Raising a lower bound a few operators at a time: one C–H σ bond and one Si–C π bond of the molecule C1=[SiH]NC1

The molecule C₂H₅NSi (SMILES C1=[SiH]NC1, with its heavy atoms numbered from the left). Bond lengths in Å: C1–Si 1.78; C1–H5 1.08. We keep 4 electrons in 4 localized RHF/cc-pVDZ orbitals, and freeze the other 34. Filled in the mean field: 1 = σ(C1–H5), 2 = π(C1–Si). Empty: 3 = π*(C1–Si), 4 = σ*(C1–H5).

Let a_p and b_p remove an up and a down electron from orbital p, and E_pq = a_p†a_q + b_p†b_q. Then H = Σ h_pq E_pq + ½ Σ (pq|rs) (E_pq E_rs − δ_qr E_ps) is defined by these rounded integrals, with h_pq = h_qp and (pq|rs) = (qp|rs) = (rs|pq). Any others are set to zero. That can drop small repulsion integrals. With that and the rounding, this H is only a model of the active space. Energies are in millihartree.
h11 = −2082, h22 = −1431, h33 = −1028, h44 = −1177, h12 = −26, h13 = 31, h14 = −143, h23 = −298, h24 = −15, h34 = −21
(11|11) = 696, (11|22) = 375, (11|33) = 309, (11|44) = 645, (22|22) = 401, (22|33) = 345, (22|44) = 374, (33|33) = 346, (33|44) = 310, (44|44) = 651
(12|12) = 23, (13|13) = 18, (14|14) = 153, (23|23) = 95, (24|24) = 16, (34|34) = 13
(11|12) = 7, (11|13) = −21, (11|14) = 10, (11|23) = 122, (11|24) = 12, (11|34) = −5, (22|12) = 6, (22|14) = 74, (22|23) = 72, (22|24) = −2, (22|34) = −2, (33|13) = −2, (33|14) = 62, (33|23) = 19, (33|24) = −4, (33|34) = −4, (44|12) = 6, (44|13) = −18, (44|14) = −2, (44|23) = 122, (44|24) = 9, (44|34) = −5
(12|13) = 19, (12|14) = 7, (12|23) = 11, (12|24) = 15, (12|34) = 14, (13|24) = 12, (13|34) = 13, (14|23) = 40, (14|24) = −2, (14|34) = −6, (23|24) = 5, (24|34) = 13

E₀ is the lowest energy of this finite-basis H for N↑ = 2 up and N↓ = 2 down electrons. Write u_p = a_p†a_p and d_p = b_p†b_p for the occupations. ⟨H⟩ is linear in the moments, the expectation values of normal-ordered products, which make up the reduced density matrices (RDMs). As H is real, we can take the state to be real, so that a product and its adjoint have the same moment. We also average every state over exchanging up and down, so that ⟨d1⟩ = ⟨u1⟩ and so on. Minimizing ⟨H⟩ over all values of the moments that meet a chosen set of necessary conditions is a semidefinite program, and gives a lower bound (the variational 2-RDM method, or bootstrap).

The N-representability conditions that we impose are:
- Sum rules: ⟨(N↑ − 2)X⟩ = ⟨(N↓ − 2)X⟩ = 0, where X is 1, a_p†a_q or b_p†b_q.
- Box bounds: a product of occupations has a moment between 0 and 1, and any other moment is within ±0.5.
- ⟨A†A⟩ ≥ 0 for each single operator A that is a product of one or two creators or annihilators.
- The square O†O has ⟨O†O⟩ ≥ 0 for every real combination O of the operators in a chosen basis, so that their moment matrix ⟨A†B⟩ is positive semidefinite. It has a block for each way of changing N↑ and N↓, up to exchanging them: a†a (with b†b and 1), a†b, aa, ba, a†a†, a†b†, a and a†. Complete blocks give the P (pair), Q (hole pair) and G (particle–hole) conditions.

This H is small enough to diagonalize, so we do that first. To make a trial state, we take the main kets of the exact lowest state, and optimize and round their amplitudes. This trial state, which we don't normalize, gives an upper bound. In its kets, pq creates the singlet pair a_p†b_q† + a_q†b_p†, and pp creates a_p†b_p†.
ψ = 200|11 22⟩ − 37|11 33⟩ − 17|22 44⟩ − 6|11 23⟩ + 3|12 34⟩ + 3|33 44⟩ − 2|11 34⟩ − 2|14 23⟩ − 2|22 33⟩
Its energy is U ≈ −4509.114, and its correlation energy, counted from its first ket, is 34. The orbitals hold 1.98, 1.93, 0.07 and 0.02 electrons. By the gap we mean U minus the lower bound, and by a gain or loss a rise or fall of the lower bound. We also solve with complete blocks beforehand, and use that bound and E₀ to judge our progress and decide when to stop.

We start with an empty basis. The bound is then −6715.

At each step we look for single operators or small groups that would rule out the current minimizer, and shortlist them, mainly by cheap estimates that use ψ. We try each candidate by solving again, and keep the one that raises the bound most per operator. Those that we show or work through are picked afterwards: the winner, and a sample that favours large gains and violations. Choices are made before rounding, and ties or very near ties are broken arbitrarily. Gains, losses and computed bounds follow from the rounded gaps, so a very small gain or loss shows as zero. Moments, matrix entries, weights and other diagnostics are each rounded from unrounded values, so they can disagree in the last digits, or show as zero when small. Numbers are computed in floating point unless they are called proved. Proved bounds are rounded outwards, and the windows between them come from the printed numbers, as do percentages. By the minimizer we mean the optimal moments, taken near their analytic centre if they aren't unique.

The dual solution is a certificate: it writes ⟨H⟩ as the bound plus nonnegative terms, such as weighted squares. A term's slack is its value in ψ, so the slacks add up to the gap and show where the bound, or ψ, falls short. In a tight certificate, an operator's square can therefore have a large weight only if the operator nearly annihilates ψ. A certificate's split into squares isn't unique, so squares that we quote in different places can come from different splits.

Step 1. The gap is 2206. We try 22 candidates, and show 6.
Terms with most slack, taking at most one from each block: 306(0.5 + ⟨a1†b4†b1a4⟩) has 153; 308(0.5 − ⟨d3a2†a3⟩) has 152; 306(0.5 + ⟨a1†b1†b4a4⟩) has 127.
The off-diagonal moments that lower the minimizer's energy most, relative to ψ, are ⟨d4a2†a3⟩ = −0.5 (0.00 in ψ; coefficient 488 in ⟨H⟩, counting every term with this moment), ⟨d1a2†a3⟩ = −0.5 (−0.02 in ψ; coefficient 488 in ⟨H⟩), ⟨u4a2†a3⟩ = −0.5 (0.00 in ψ; coefficient 436 in ⟨H⟩) and ⟨a1†b4†b1a4⟩ = −0.5 (0.00 in ψ; coefficient 306 in ⟨H⟩).
Gains from some candidates: a1†a4, a2†a3 and b1†b4 → 285; a1†a4, b1†b4 and b2†b3 → 285; a1†b1 and a4†b4 → 153; a2†b2 and a3†b3 → 95; a2†b3 and a2†b4 → 8; a1†b1†, a1†b2† and a2†b1† → 27.
A larger group can help where its members can't. So when progress is slow, we may also add many of a block's operators at once, and repeatedly drop those that the certificate needs least. Of the groups along the way that are small enough for one step (never over 14) and keep over 15% of the gain that the pruning starts with, we take the one that gains most per operator. Blocks that are hardly violated or lack fewer than four operators are left out. A dash means that the operators added gain too little to be worth pruning, or that pruning left no such group.
block | lowest eigenvalue if complete | missing operators | gain from all | group left by pruning | its gain | per operator
a†a | −4.9 | 33 | 2197 | a2†a3, u3, a4†a1, b1†b4, b2†b3 | 676 | 135
a†b | −3.0 | 16 | 1985 | a1†b1, a1†b4, a2†b2, a2†b3, a3†b3, a4†b4 | 969 | 162
aa | −1.2 | 6 | 262 | a2a1, a3a1, a4a1, a3a2, a4a2, a4a3 | 262 | 44
ba | −3.7 | 16 | 1920 | b1a1, b2a1, b3a1, b4a1, b1a2, b2a2, b3a2, b2a3, b3a3, b1a4, b2a4, b3a4, b4a4 | 1790 | 138
a†a† | −1.2 | 6 | 262 | a1†a2†, a1†a3†, a1†a4†, a2†a3†, a2†a4†, a3†a4† | 262 | 44
a†b† | −4.1 | 16 | 1880 | a1†b1†, a1†b4†, a2†b1†, a2†b2†, a2†b3†, a2†b4†, a3†b1†, a3†b2†, a3†b3†, a3†b4†, a4†b1†, a4†b4† | 1629 | 136
a | −0.50 | 4 | 68 | – | – | –
a† | −0.50 | 4 | 12 | – | – | –
We keep a1†b1, a1†b4, a2†b2, a2†b3, a3†b3 and a4†b4.

In tables, O combines the new operators, and perhaps some already in the basis, so that its square has a negative average at the minimizer.

Step 2, showing only what we keep:
step | gap | add | O | ⟨O†O⟩ | in ψ | gain
2 | 1237 | a1†b3 | a1†b3 + 0.7 a1†b1 | −0.49 | 0.001 | 81

Step 3. The gap is 1156. We try 22 candidates, and show 8.
(a) The minimizer has ⟨a1†b4†b3a3⟩ = −0.5 (0.00 in ψ; coefficient 52 in ⟨H⟩), ⟨u1d3⟩ = 0.5 (0.03 in ψ), ⟨u3d4⟩ = 0.44 (0.00 in ψ), ⟨u3⟩ = 0.50 and ⟨u4⟩ = 0.44. For O = a1†b3 − a3†b4,
⟨O†O⟩ = [⟨u3⟩ − ⟨u1d3⟩] + [⟨u4⟩ − ⟨u3d4⟩] + 2⟨a1†b4†b3a3⟩ = 0.00 + 0.00 − 1.00 = −1.00, against 0.01 in ψ.
Adding a3†b4 would constrain ⟨a3†a4⟩, ⟨d4a1†a3⟩, ⟨a1†b4†b3a3⟩, ⟨a2†b3†b2a4⟩ and 2 more, whose box-bound terms have slack 66 + 36 + 26 + 10 + 10 = 148. It gains 78.
(b) The minimizer has ⟨a1†b2†b3a4⟩ = −0.5 (−0.02 in ψ; coefficient 160 in ⟨H⟩), ⟨u2⟩ = 0.5 (0.97 in ψ) and ⟨u2d4⟩ = 0.44. For O = a1†b3 − 0.9 a4†b2,
⟨O†O⟩ = [⟨u3⟩ − ⟨u1d3⟩] + 0.81[⟨u2⟩ − ⟨u2d4⟩] + 1.8⟨a1†b2†b3a4⟩ = 0.00 + 0.05 − 0.90 = −0.85, against 0.73 in ψ.
Adding a4†b2 would constrain ⟨a1†b2†b3a4⟩, ⟨d2a2†a4⟩, ⟨a1†b2†b1a4⟩, ⟨a2†b2†b4a3⟩ and 2 more, whose box-bound terms have slack 76 + 17 + 14 + 10 + 9 = 126. It gains 103.
Gains from other candidates: a1†b2 → 63; a2†b4 → 72; a4†b1 → 48; b1a1, b3a2 and b4a4 → 184; a1†b1† and a2†b3† → 37; a1†b1† and a4†b4† → 135.
We keep a4†b2, which moves an electron from π(C1–Si) to σ*(C1–H5) and flips its spin.

Step 4. The gap is 1053. We try 22 candidates, and show 10.
(a) The minimizer has ⟨a1†b3†b4a4⟩ = 0.5 (0.00 in ψ; coefficient −24 in ⟨H⟩) and ⟨a1†b3†b2a4⟩ = −0.5 (0.00 in ψ; coefficient 160 in ⟨H⟩). For A = a4†b3, B = a1†b4, C = a1†b2 and D = a2†b1,
⟨A†A⟩ = ⟨u3⟩ − ⟨u3d4⟩ = 0.02
⟨A†B⟩ = −⟨a1†b3†b4a4⟩ = −0.5, ⟨B†B⟩ = ⟨u4⟩ − ⟨u1d4⟩ = 0.28
⟨A†C⟩ = −⟨a1†b3†b2a4⟩ = 0.5, ⟨B†C⟩ = ⟨a2†a4⟩ − ⟨d1a2†a4⟩ = 0.51, ⟨C†C⟩ = ⟨u2⟩ − ⟨u1d2⟩ = 0
⟨A†D⟩ = −⟨a1†b4†b2a3⟩ = 0.5, ⟨B†D⟩ = −⟨a1†b1†b4a2⟩ = 0.5, ⟨C†D⟩ = −⟨a1†b1†b2a2⟩ = 0.5, ⟨D†D⟩ = ⟨u1⟩ − ⟨u1d2⟩ = 0.02
So O = A + 0.9B − 0.6C − 0.6D has ⟨O†O⟩ = −2.6, against 0.06 in ψ.
Adding a1†b2, a2†b1 and a4†b3 would constrain ⟨a1†b3†b2a4⟩, ⟨a3†a4⟩, ⟨a1†b1†b3a2⟩, ⟨a1†b4†b2a2⟩ and 14 more, whose box-bound terms have slack 80 + 50 + 38 + 30 + 182 = 380. They gain 351, and separately they gain 83, 110 and 68.
(b) The minimizer has ⟨a2†b3†b4a4⟩ = −0.5 (0.00 in ψ; coefficient 52 in ⟨H⟩), ⟨a1†b1†b3a2⟩ = −0.5 (0.00 in ψ; coefficient 76 in ⟨H⟩), ⟨a1†b1†b4a4⟩ = −0.5 (−0.08 in ψ; coefficient 306 in ⟨H⟩), ⟨u1d1⟩ = 0.44, ⟨u2d3⟩ = 0.02 and ⟨u4d4⟩ = 0. For O = b2a3 + b4a4 + 0.8 b1a1,
⟨O†O⟩ = ⟨u2d3⟩ + ⟨u4d4⟩ + 0.64⟨u1d1⟩ + 2⟨a2†b3†b4a4⟩ + 1.6⟨a1†b1†b3a2⟩ + 1.6⟨a1†b1†b4a4⟩ = 0.02 + 0.00 + 0.28 − 1.00 − 0.80 − 0.80 = −2.30, against 0.51 in ψ.
Adding b1a1, b2a3 and b4a4 would constrain ⟨a1†b1†b4a4⟩, ⟨a1†b1†b3a2⟩ and ⟨a2†b3†b4a4⟩, whose box-bound terms have slack 127 + 38 + 26 = 191. They gain 183.
Gains from other candidates: a2†a1, b1†b3 and b4†b3 → 63; a1†b2 → 83; a2†b1 → 110; a2†b4 → 78; a3†b4 → 104; a4†b1 → 70; a4†b3 → 68; a1†b1† and a4†b4† → 135.
We keep a1†b2, a2†b1 and a4†b3. The new certificate has a2†b1 in the square of a2†b1 − 0.53 a1†b3 − 0.51 a2†b3 − 0.42 a4†b2 + …, with weight 71, and its cross terms with a2†b1 supply all of the coefficient 76 of ⟨a1†b1†b3a2⟩ in ⟨H⟩.

Step 5. The gap is 702. We try 22 candidates, and show 8.
Terms with most slack: 306(0.5 + ⟨a1†b1†b4a4⟩) has 127; 190(0.5 + ⟨a2†b2†b3a3⟩) has 61.
(a) The minimizer has ⟨a1†b1†b4a4⟩ = −0.5 (−0.08 in ψ; coefficient 306 in ⟨H⟩), ⟨u1d1⟩ = 0.58 and ⟨u4d4⟩ = 0. For O = b4a4 + 0.6 b1a1,
⟨O†O⟩ = ⟨u4d4⟩ + 0.36⟨u1d1⟩ + 1.2⟨a1†b1†b4a4⟩ = 0.00 + 0.21 − 0.60 = −0.39, against 0.26 in ψ.
Adding b1a1 and b4a4 would constrain ⟨a1†b1†b4a4⟩, whose box-bound term has slack 127. They gain 134.
(b) The minimizer has ⟨a1†b4†b3a2⟩ = −0.5 (0.00 in ψ; coefficient 56 in ⟨H⟩), ⟨u1d3⟩ = 0.34 (0.03 in ψ), ⟨u3⟩ = 0.34, ⟨u4⟩ = 0.19 and ⟨u2d4⟩ = 0.19. For O = a1†b3 − a2†b4,
⟨O†O⟩ = [⟨u3⟩ − ⟨u1d3⟩] + [⟨u4⟩ − ⟨u2d4⟩] + 2⟨a1†b4†b3a2⟩ = 0.00 + 0.00 − 1.00 = −1.00, against less than 0.01 in ψ.
Adding a2†b4 would constrain ⟨a3†a4⟩, ⟨a1†b4†b3a2⟩, ⟨a2†b3†b4a4⟩, ⟨a2†b2†b4a4⟩ and ⟨d4a2†a4⟩, whose box-bound terms have slack 58 + 28 + 26 + 16 + 4 = 132. It gains 143.
Gains from other candidates: a2†a1 and a3†a4 → 26; a3†b4 → 145; a4†b1 → 125; b4a1 and b3a2 → 28; a1†a3† and a2†a4† → 26; a1†b1† and a4†b4† → 112.
We keep a3†b4, which moves an electron from σ*(C1–H5) to π*(C1–Si) and flips its spin. Since a3†b4 takes an electron from the nearly empty σ*(C1–H5), it nearly annihilates ψ, and its square averages to only 0.0070 there. The new certificate has a3†b4 in the square of a3†b4 − 0.09 a1†b1 + 0.07 a4†b4 − 0.04 a1†b3 + …, with weight 662, and its cross terms with a3†b4 supply all of the coefficient 52 of ⟨a1†b4†b3a3⟩ in ⟨H⟩.

Step 6. The gap is 557. We try 22 candidates.
Off the diagonal, the energy is lowered most by ⟨d4a2†a3⟩ = −0.46 (0.00 in ψ; coefficient 488 in ⟨H⟩), ⟨u4a2†a3⟩ = −0.5 (0.00 in ψ; coefficient 436 in ⟨H⟩) and ⟨a1†a4⟩ = 0.32 (0.00 in ψ; coefficient −572 in ⟨H⟩).
As a check, we then solve for each operator not yet in block a†b, with these gains: a2†b4 → 108; a3†b1 → 42; a3†b2 → 114; a4†b1 → 140.
The best of these is also the best of our candidates. We keep a4†b1, which moves an electron from σ(C1–H5) to σ*(C1–H5) and flips its spin. The new certificate has a4†b1 in the square of a1†b4 + 0.44 a4†b4 − 0.39 a4†b1 + 0.16 a2†b3 + …, with weight 397, and its cross terms with a4†b1 supply all of the coefficient 306 of ⟨a1†b1†b4a4⟩ in ⟨H⟩.

Step 7. The gap is 417. We try 23 candidates, and show 10.
Terms with most slack: 190(0.5 + ⟨a2†b2†b3a3⟩) has 61; 112(0.5 − ⟨a1†a2†a4a3⟩) has 55; 104(0.5 − ⟨a1†a3†a4a2⟩) has 53.
Off the diagonal, the energy is lowered most by ⟨u4a2†a3⟩ = −0.5 (0.00 in ψ; coefficient 436 in ⟨H⟩), ⟨d4a2†a3⟩ = −0.36 (0.00 in ψ; coefficient 488 in ⟨H⟩) and ⟨d1a2†a3⟩ = −0.26 (−0.02 in ψ; coefficient 488 in ⟨H⟩).
The minimizer has ⟨a1†b4†b3a2⟩ = −0.5 (0.00 in ψ; coefficient 56 in ⟨H⟩), ⟨u1d4⟩ = 0 and ⟨u2d3⟩ = 0.15. For O = b1a4 + 0.9 b2a3,
⟨O†O⟩ = ⟨u1d4⟩ + 0.81⟨u2d3⟩ + 1.8⟨a1†b4†b3a2⟩ = 0.00 + 0.12 − 0.90 = −0.78, against 0.002 in ψ.
Adding b2a3 and b1a4 would constrain ⟨a1†b4†b3a2⟩, whose box-bound term has slack 28. They gain 27.
Other candidates:
add | O | ⟨O†O⟩ | in ψ | gain
b1†b4, b2†b3, b3†b2 | b1†b4 + 0.7 b2†b3 + 0.4 b3†b2 | −0.71 | 0.18 | 65
a2†b4 | a1†b3 − a2†b4 | −1.0 | <0.01 | 110
a3†b1 | a1†b3 − 0.6 a3†b1 | −0.38 | 0.33 | 19
a3†b2 | a2†b3 − 0.6 a3†b2 | −0.26 | 0.17 | 73
b4a1, b3a2 | b4a1 + 0.9 b3a2 | −0.78 | 0.002 | 27
b4a1, b3a2, b2a3 | b4a1 + b3a2 + 0.4 b2a3 | −1.1 | <0.01 | 54
a1†a3†, a2†a4† | a1†a3† − 0.9 a2†a4† | −0.65 | 0.047 | 27
a1†a4†, a2†a3† | a1†a4† + a2†a3† | −1.0 | <0.01 | 4
a3†b2†, a4†b1† | a4†b1† + 0.9 a3†b2† | −0.78 | 0.002 | 25
We keep a2†b4, which moves an electron from σ*(C1–H5) to π(C1–Si) and flips its spin. Since a2†b4 takes an electron from the nearly empty σ*(C1–H5), it nearly annihilates ψ, and its square averages to only 0.0009 there. The new certificate has a2†b4 in the square of a2†b4 − 0.31 a3†b4 − 0.3 a2†b1 − 0.1 a1†b2 + …, with weight 423, and its cross terms with a2†b4 supply 260 of the coefficient 488 of ⟨d4a2†a3⟩ in ⟨H⟩.

Step 8. The gap is 307. We try 22 candidates, and show 9.
Terms with most slack: 190(0.5 + ⟨a2†b2†b3a3⟩) has 61; 112(0.5 − ⟨a1†a2†a4a3⟩) has 55; 104(0.5 − ⟨a1†a3†a4a2⟩) has 53.
Off the diagonal, the energy is lowered most by ⟨u4a2†a3⟩ = −0.50 (0.00 in ψ; coefficient 436 in ⟨H⟩), ⟨u2a1†a4⟩ = −0.5 (0.00 in ψ; coefficient 236 in ⟨H⟩), ⟨a2†b2†b3a3⟩ = −0.5 (−0.18 in ψ; coefficient 190 in ⟨H⟩) and ⟨a1†a2†a4a3⟩ = 0.5 (0.01 in ψ; coefficient −112 in ⟨H⟩).
The minimizer has ⟨a1†a4†a3a2⟩ = −0.5 (0.00 in ψ; coefficient 8 in ⟨H⟩), ⟨u1u4⟩ = 0 and ⟨u2u3⟩ = 0. For O = a4a1 + a3a2,
⟨O†O⟩ = ⟨u1u4⟩ + ⟨u2u3⟩ + 2⟨a1†a4†a3a2⟩ = 0.00 + 0.00 − 1.00 = −1.00, against less than 0.01 in ψ.
Adding a4a1 and a3a2 would constrain ⟨a1†a4†a3a2⟩, whose box-bound term has slack 4. They gain 4. The new minimizer satisfies this square mainly by moving ⟨a1†a4†a3a2⟩ from −0.5 to 0.
Other candidates:
add | O | ⟨O†O⟩ | in ψ | gain
a1†a4, a2†a3 | a1†a4 + a2†a3 | −0.92 | 0.055 | 47
b1†b3, b2†b4 | b1†b3 − b2†b4 | −1.0 | <0.01 | 4
b2†b1, b3†b4 | b2†b1 − b3†b4 | −0.95 | 0.055 | 47
a3†b2 | a2†b3 − 0.4 a3†b2 | −0.21 | 0.045 | 66
a3a1, a4a2 | a3a1 − a4a2 | −0.95 | 0.055 | 47
a1†a2†, a2†a4† | a1†a2† − a2†a4† | −1.0 | 0.03 | 19
a1†a3†, a2†a4† | a1†a3† − a2†a4† | −0.95 | 0.055 | 47
a1†a4†, a2†a3† | a1†a4† + a2†a3† | −1.0 | <0.01 | 4
We keep a3†b2, which moves an electron from π(C1–Si) to π*(C1–Si) and flips its spin. To see why a2†b3 and a3†b2 go together, note that a2†b3|11 33⟩ = −a3†b2|11 22⟩. These kets have amplitudes −37 and 200 in ψ, so they cancel in a2†b3 − 0.18 a3†b2. Its square averages to 0.00034 in ψ, against 0.033 for a2†b3 alone. The new certificate has a3†b2 in the square of a2†b3 − 0.26 a3†b2 + 0.18 a3†b3 + 0.17 a1†b4 + …, with weight 363, and its cross terms with a3†b2 supply all of the coefficient 190 of ⟨a2†b2†b3a3⟩ in ⟨H⟩.

Step 9. The gap is 241.4. We try 23 candidates, and show 10.
(a) The minimizer has ⟨a1†a4†a3a2⟩ = −0.5 (0.00 in ψ; coefficient 8 in ⟨H⟩), ⟨u1⟩ = 0.94, ⟨u2⟩ = 0.93, ⟨u3⟩ = 0.07, ⟨u4⟩ = 0.06, ⟨u1u4⟩ = 0 and ⟨u2u3⟩ = 0. For O = a1†a4† + a2†a3†,
⟨O†O⟩ = [1 − ⟨u1⟩ − ⟨u4⟩ + ⟨u1u4⟩] + [1 − ⟨u2⟩ − ⟨u3⟩ + ⟨u2u3⟩] + 2⟨a1†a4†a3a2⟩ = 0.00 + 0.00 − 1.00 = −1.00, against less than 0.01 in ψ.
Adding a1†a4† and a2†a3† would constrain ⟨a1†a4†a3a2⟩, whose box-bound term has slack 4. They gain 4.0. The new minimizer satisfies this square mainly by moving ⟨a1†a4†a3a2⟩ from −0.5 to 0.
(b) The minimizer has ⟨a1†a3†a4a2⟩ = 0.5 (−0.01 in ψ; coefficient −104 in ⟨H⟩), ⟨u1u2⟩ = 0.89 and ⟨u3u4⟩ = 0.02. For O = a2†a1 − a3†a4,
⟨O†O⟩ = [⟨u1⟩ − ⟨u1u2⟩] + [⟨u4⟩ − ⟨u3u4⟩] − 2⟨a1†a3†a4a2⟩ = 0.05 + 0.04 − 1.00 = −0.91, against 0.055 in ψ.
Adding a2†a1 and a3†a4 would constrain ⟨a1†a3†a4a2⟩, whose box-bound term has slack 53. They gain 44.5.
Gains from other candidates: a1†a2 and a4†a3 → 44.5; a1†a4 and a2†a3 → 44.5; b1†b2, b1†b3 and b1†b4 → 31.3; b1†b2 and b4†b3 → 44.5; b1†b4, b2†b3 and b3†b2 → 76.8; a3a1 and a4a2 → 44.5; a4a1 and a3a2 → 4.0; a1†a3† and a2†a4† → 44.5.
We keep b1†b4, b2†b3 and b3†b2.

Step 10. The gap is 164.6. We try 36 candidates, and show 8.
Slack in each block or other part of the certificate, leaving out any that rounds to zero: box bounds 94, a†a 18, a†b 53.
Terms with most slack: the square of a1†b4 − 0.32 a4†b1 + 0.14 a2†b3 − 0.1 a3†b2 + … with weight 464 has 27; 40(0.5 + ⟨u2a1†a4⟩) has 20.
add | O | ⟨O†O⟩ | in ψ | gain
d1 | b2†b3 − 0.5 d1 | −0.15 | 0.31 | 9.1
b1†b2, b1†b3, b4†b3 | b1†b3 + 0.8 b1†b2 − 0.8 b1†b4 + 0.4 b4†b3 | −2.5 | 0.01 | 67.6
b1†b3 | b1†b3 − 0.9 b1†b4 | −0.79 | 0.007 | 16.6
b1†b3, b4†b3 | b1†b3 + b2†b3 + b4†b3 | −2.8 | 0.07 | 54.3
b2†b4 | b2†b4 − 0.9 b1†b4 | −0.79 | 0.007 | 18.2
b4†b2 | b1†b4 + 0.4 b3†b2 + 0.2 b4†b2 | −0.031 | 0.19 | 3.2
a3†b1 | a1†b3 − 0.5 a3†b1 | −0.29 | 0.23 | 20.0
a3a2, a4a3 | a3a2 + a4a3 | −1.0 | <0.01 | 17.7
We keep b1†b3 and b4†b3. The new certificate has b4†b3 in the square of b4†b3 + 0.99 b1†b3 + 0.89 b2†b3 + 0.14 b1†b4 + …, with weight 20.

Step 11. The gap is 110.3. We try 34 candidates, and show 6.
add | O | ⟨O†O⟩ | in ψ | gain
a1†a4 | b1†b4 + 0.7 a1†a4 + 0.4 b3†b2 | −0.11 | 0.15 | 22.0
a2†a3 | a2†a3 + b1†b4 + 0.6 b3†b2 | −0.17 | 0.17 | 26.9
a4†a1 | b1†b4 + 0.3 a4†a1 + 0.3 b3†b2 | −0.086 | 0.13 | 25.5
b3†b4 | b3†b4 + 0.9 b1†b4 | −0.79 | 0.014 | 1.9
d4 | b2†b3 + d4 | −0.80 | 0.043 | 13.6
a3†b1 | a1†b3 − 0.5 a3†b1 | −0.29 | 0.23 | 20.1
We keep a2†a3, which moves an electron from π*(C1–Si) to π(C1–Si). Note that a2†a3|11 33⟩ = b3†b2|11 22⟩. These kets have amplitudes −37 and 200 in ψ, so they cancel in a2†a3 + 0.18 b3†b2. Its square averages to 0.0017 in ψ, against 0.035 for a2†a3 alone. The new certificate has a2†a3 in the square of a2†a3 + 0.78 b1†b4 + 0.35 b3†b2 + 0.34 b2†b3 + …, with weight 207, and its cross terms with a2†a3 supply 143 of the coefficient 190 of ⟨a2†b2†b3a3⟩ in ⟨H⟩.

Step 12. The gap is 83.4. We try 33 candidates.
Slack by part: box bounds 36, a†a 9, a†b 38.
As a check, we then solve for each operator not yet in block a†a, with these gains: the constant → 0.3; u1 → 8.4; a1†a2 → 1.7; a1†a3 → 0.3; a1†a4 → 8.9; a2†a1 → 2.0; u2 → 0.5; a2†a4 → 0.3; a3†a1 → 10.5; a3†a2 → 4.6; u3 → 1.7; a3†a4 → 0.2; a4†a1 → 11.9; a4†a2 → 0.3; a4†a3 → 0.0; u4 → 11.9; d1 → 6.8; b1†b2 → 13.6; b2†b1 → 5.9; d2 → 2.4; b2†b4 → 4.4; b3†b1 → 0.1; d3 → 0.8; b3†b4 → 2.0; b4†b1 → 6.2; b4†b2 → 8.4; d4 → 13.8.
And for each not yet in block a†b: a3†b1 → 20.1.
The best of these is also the best of our candidates. We keep a3†b1, which moves an electron from σ(C1–H5) to π*(C1–Si) and flips its spin.

Step 13. The gap is 63.3. We try 32 candidates, and show 7.
Terms with most slack: the square of a1†b4 − 0.27 a4†b1 − 0.07 a2†b2 + 0.06 a4†b4 + … with weight 566 has 20; 24(0.5 + ⟨u4a2†a3⟩) has 12.
add | O | ⟨O†O⟩ | in ψ | gain
a2†a1 | a2†a1 − 0.9 a2†a3 | −0.81 | 0.063 | 2.0
u4 | a2†a3 + u4 | −0.85 | 0.043 | 11.9
b1†b2 | b1†b2 + 0.9 b1†b3 | −0.84 | 0.008 | 13.6
b2†b4, b3†b4 | b3†b4 − 0.9 b2†b4 | −0.84 | 0.008 | 17.8
d4 | b1†b3 − d4 | −0.85 | 0.009 | 13.8
a4a2, a4a3 | a4a2 + 0.9 a4a3 | −0.84 | 0.008 | 11.2
a1†a2†, a1†a3† | a1†a3† − 0.9 a1†a2† | −0.84 | 0.008 | 11.2
We keep d4, which counts the down electrons in σ*(C1–H5).

Step 14. The gap is 49.5. We try 31 candidates, and show 9.
Slack by part: box bounds 4.1, single operators 0.2, a†a 9.6, a†b 35.6.
add | O | ⟨O†O⟩ | in ψ | gain
1 | a2†a3 + 0.7 b1†b4 + 0.4 b2†b3 + 0.3 b3†b2 + 0.1 | −0.013 | 0.030 | 1.0
u1 | a2†a3 + 0.7 b1†b4 + 0.4 b2†b3 + 0.3 b3†b2 + 0.13 u1 | −0.012 | 0.035 | 1.0
a1†a2, a3†a4 | a1†a2 + a3†a4 | −1.0 | 0.02 | 5.5
a4†a1 | b1†b4 + 0.8 a2†a3 + 0.4 a4†a1 + 0.3 b3†b2 | −0.12 | 0.12 | 10.5
b2†b1 | b2†b1 + b4†b3 | −1.0 | 0.07 | 3.9
b2†b4 | b1†b3 − b2†b4 | −0.87 | 0.001 | 4.5
a4a1, a3a2 | a4a1 + a3a2 | −1.0 | <0.01 | 4.0
b1a1, b4a4 | b4a4 + 0.3 b1a1 | −0.070 | 0.046 | 15.1
a1†a4†, a2†a3† | a1†a4† + a2†a3† | −1.0 | <0.01 | 4.0
We keep a4†a1, which moves an electron from σ(C1–H5) to σ*(C1–H5). The new certificate has a4†a1 in the square of b1†b4 + 0.76 a2†a3 + 0.39 b2†b3 + 0.25 a4†a1 + …, with weight 141, and its cross terms with a4†a1 supply −54 of the coefficient −112 of ⟨a1†a2†a4a3⟩ in ⟨H⟩.

Step 15. The gap is 39.0. We try 30 candidates, and show 10.
add | O | ⟨O†O⟩ | in ψ | gain
1 | a2†a3 + 0.3 b2†b3 + 0.3 b3†b2 + 0.1 | −0.017 | 0.021 | 2.2
u1 | a2†a3 + 0.3 b2†b3 + 0.3 b3†b2 + 0.1 u1 | −0.014 | 0.021 | 1.9
a1†a3 | a2†a3 + 0.6 a1†a3 + 0.3 b3†b2 | −0.024 | 0.015 | 0.6
a1†a4 | b1†b4 + 0.6 a1†a4 + 0.2 a4†a1 | −0.035 | 0.017 | 9.2
a3†a2 | b1†b4 + b2†b3 + 0.3 a3†a2 + 0.3 a4†a1 | −0.057 | 0.046 | 4.5
b2†b1 | b2†b1 + b4†b3 | −0.94 | 0.069 | 3.8
b2†b4 | b1†b3 − b2†b4 | −0.90 | 0.001 | 4.3
a4a1, a3a2 | a4a1 + a3a2 | −1.0 | <0.01 | 4.0
b1a1, b4a4 | b4a4 + 0.2 b1a1 | −0.048 | 0.013 | 11.8
a1†a4†, a2†a3† | a1†a4† + a2†a3† | −1.0 | <0.01 | 4.0
We keep a1†a4, which moves an electron from σ*(C1–H5) to σ(C1–H5).

Steps 16 to 23, showing only what we keep:
step | gap | add | O | ⟨O†O⟩ | in ψ | gain
16 | 29.81 | b4†b1 | a1†a4 + a2†a3 + 0.3 b3†b2 + 0.2 b4†b1 | −0.029 | 0.018 | 4.62
17 | 25.19 | b2†b4 | b1†b3 − b2†b4 | −1.0 | <0.01 | 4.23
18 | 20.96 | b2a2, b3a3 | b3a3 + 0.2 b2a2 | −0.024 | 0.0003 | 4.61
19 | 16.35 | b1a1, b4a4 | b4a4 + 0.1 b1a1 | −0.012 | 0.0002 | 3.72
20 | 12.63 | a3†a2 | b2†b3 + 0.7 b4†b3 + 0.6 b1†b3 + 0.2 a3†a2 + 0.1 a4†a1 | −0.010 | 0.024 | 1.12
21 | 11.51 | b1†b2 | b1†b2 + 0.7 b4†b3 + 0.6 b1†b3 | −0.028 | 0.016 | 0.68
22 | 10.83 | u1, u3, d2 | u1 − d2 − 0.9 u3 + 0.8 d4 | −0.026 | 0.0033 | 2.33
23 | 8.50 | d3 | u1 − d2 − d3 + 0.7 d4 | −0.022 | 0.0027 | 2.52

With 37 operators added, the bound is −4515.09 and the gap is 5.98. We stop here to keep the program small.

Gains from completing one block: a†a → 2.97; aa → 0.27; ba → 1.17; a†a† → 0.27; a†b† → 2.20.
Completing every block, which gives all of P, Q and G, would leave a gap of 1.500. Adding the T1 and T2 conditions as well, ⟨O†O + OO†⟩ ≥ 0 for every cubic O, would leave 0.236.

To see which of the first 18 choices still matter, we take each out of the final basis in turn:
operators | gain when added | loss if removed now
a1†b1, a1†b4, a2†b2, a2†b3, a3†b3, a4†b4 | 969 | 279.5
a1†b3 | 81 | 38.9
a4†b2 | 103 | 0.47
a1†b2, a2†b1, a4†b3 | 351 | 113.8
a3†b4 | 145 | 9.54
a4†b1 | 140 | 3.75
a2†b4 | 110 | 41.6
a3†b2 | 66 | 8.48
b1†b4, b2†b3, b3†b2 | 76.8 | 14.85
b1†b3, b4†b3 | 54.3 | 5.11
a2†a3 | 26.9 | 0.43
a3†b1 | 20.1 | 0.54
d4 | 13.8 | 2.70
a4†a1 | 10.5 | 0.70
a1†a4 | 9.2 | 0.80
b4†b1 | 4.62 | 0.63
b2†b4 | 4.23 | 4.08
b2a2, b3a3 | 4.61 | 2.12

The sum-of-squares certificate for the conditions that we chose, rounded to rational numbers and verified in exact arithmetic, proves E₀ ≥ −4515.10. These are some of its main squares:
weight | operator | slack
627 | a1†b4 − 0.14 a1†b1 − 0.09 a4†b1 + 0.06 a4†b4 + … | 0.7
439 | b1†b4 + 0.51 a1†a4 − 0.35 u1 + 0.35 d2 + … | 0.3
245 | b4a4 + 0.12 b3a3 + 0.1 b1a1 + 0.05 b2a2 | 0.3
224 | d3 − 0.9 u1 + 0.87 d2 − 0.85 d4 + … | 0.6
185 | b3a3 + 0.2 b2a2 + 0.05 b1a1 | 0.4
113 | a1†a4 + 0.84 a2†a3 − 0.53 d4 + 0.41 d2 + … | 0.3
Note that a1†b4|22 44⟩ = −a4†b1|11 22⟩. These kets have amplitudes −17 and 200 in ψ, so they cancel in a1†b4 − 0.085 a4†b1. Its square averages to 0.00023 in ψ, against 0.0073 for a1†b4 alone.

With the trial state, we have proved −4515.10 ≤ E₀ ≤ −4509.11, a window of 5.99, or 18% of ψ's correlation energy. Our earlier diagonalization gave E₀ ≈ −4509.35, so the lower bound is off by 5.75 and the upper by 0.24.